A strict-correlation bound on the ground state of three electrons hopping on 6 sites of a kagome lattice

A finite lattice model has three spin-polarized electrons, at most one per site. Along two unit vectors at 60°, the sites are A (2,0), B (1,1), C (2,1), D (0,2), E (2,2), F (1,3):

    A
   B C
  D   E
     F

The gate-screened pair energy 120(1/r − 1/√(r² + 9)) is rounded to w = 82, 35, 27, 15 at squared distances r² = 1, 3, 4, 7. A trap 16r² around C gives the rounded site energies v = A 16, B 16, C 0, D 48, E 16, F 48. With n_i counting the particles on site i, the Hamiltonian is Ĥ = T + Σ v_i n_i + W, where W is the total repulsion and T hops with amplitude −t = −30 along the bonds AB, AC, BC, BD, CE, EF. E₀ is its lowest eigenvalue.

Bounds are rounded outwards (lower ones down, upper ones up). Gaps come from the printed numbers.

The pair energies are
   B  C  D  E  F
A 82 82 27 27 15
B    82 82 35 27
C       35 82 35
D          27 35
E             82

Upper bounds. Without hopping, the best configuration (list of occupied sites) is ADE, with repulsion 27 + 27 + 27 = 81 and site energy 80, so E₀ ≤ 161. A trial vector from diagonalizing 20 states gives E₀ ≤ 87.25, with ⟨n⟩ = A 0.66, B 0.30, C 0.29, D 0.79, E 0.63, F 0.33. Gaps are relative to the 73.75 that hopping gains.

Lower bounds. For any potential u, Ĥ = (T + Σ (v_i + u_i) n_i) + (W − Σ u_i n_i). The first part describes free fermions, and is at least the sum of its lowest filled levels, which are rounded down here. The second is classical, and is at least its minimum over the 20 configurations.
1. Take u = 0. The filled levels sum to −58.51 − 7.63 + 24.90 = −41.24. The classical minimum is 77, at ADF. So E₀ ≥ 35.76 (gap 70%).
2. Take u = −v, which leaves bare hopping. The filled levels sum to −70.03 − 32.99 − 8.23 = −111.25. The classical minimum is 81 + 80 = 161, at ADE. So E₀ ≥ 49.75 (gap 51%).
3. Take the mean field of the trial occupations, Σ_{j≠i} w_ij ⟨n_j⟩, rounded and shifted: u = (11, 93, 89, 0, 19, 26). The filled levels sum to −7.62 + 17.26 + 40.78 = 50.42. The classical minimum is 144 − 208 = −64, at BCF. So E₀ ≥ −13.58 (gap 137%).
4. Maximize over u, which is Kohn–Sham theory with the strictly correlated functional, and round: u = (13.7, 70, 48.5, 27.6, 14.2, 0). The filled levels sum to −21.13 + 9.60 + 59.63 = 48.10. The classical minimum is 81 − 55.5 = 25.5, at ADE (tied with BCF). So E₀ ≥ 73.60 (gap 19%).

Before u is rounded, mixtures of the free ground states and of the classical minima share one density, A 0.64, B 0.36, C 0.36, D 0.64, E 0.64, F 0.36 (uncertified). The gap of 13.65 has two sources: the trial vector lies 2.20 above step 4's sum of levels and 11.45 above its classical minimum. Eight of the vector's likeliest configurations are
configuration | repulsion W | Σu | W − Σu above its minimum | probability
ADE | 27 + 27 + 27 = 81 | 55.5 | 0 | 0.338
ADF | 27 + 15 + 35 = 77 | 41.3 | 10.2 | 0.136
CDE | 35 + 82 + 27 = 144 | 90.3 | 28.2 | 0.100
ABE | 82 + 27 + 35 = 144 | 97.9 | 20.6 | 0.096
CDF | 35 + 35 + 35 = 105 | 76.1 | 3.4 | 0.081
BDE | 82 + 35 + 27 = 144 | 111.8 | 6.7 | 0.061
ABF | 82 + 15 + 27 = 124 | 83.7 | 14.8 | 0.051
ACD | 82 + 27 + 35 = 144 | 89.8 | 28.7 | 0.035

Changing the hopping, with u optimized anew and each gap relative to that hopping's gain:
t | E₀ ≥, with u = 0 | E₀ ≥, best u | E₀ ≤ | gap
2 | 106.8 | 159.87 | 160.50 | 126%
5 | 102.8 | 154.54 | 157.83 | 104%
15 | 82.6 | 124.75 | 135.92 | 45%
30 | 35.7 | 73.60 | 87.25 | 19%
50 | −34.6 | 2.27 | 16.14 | 9.6%
200 | −586.6 | −550.55 | −536.52 | 2.0%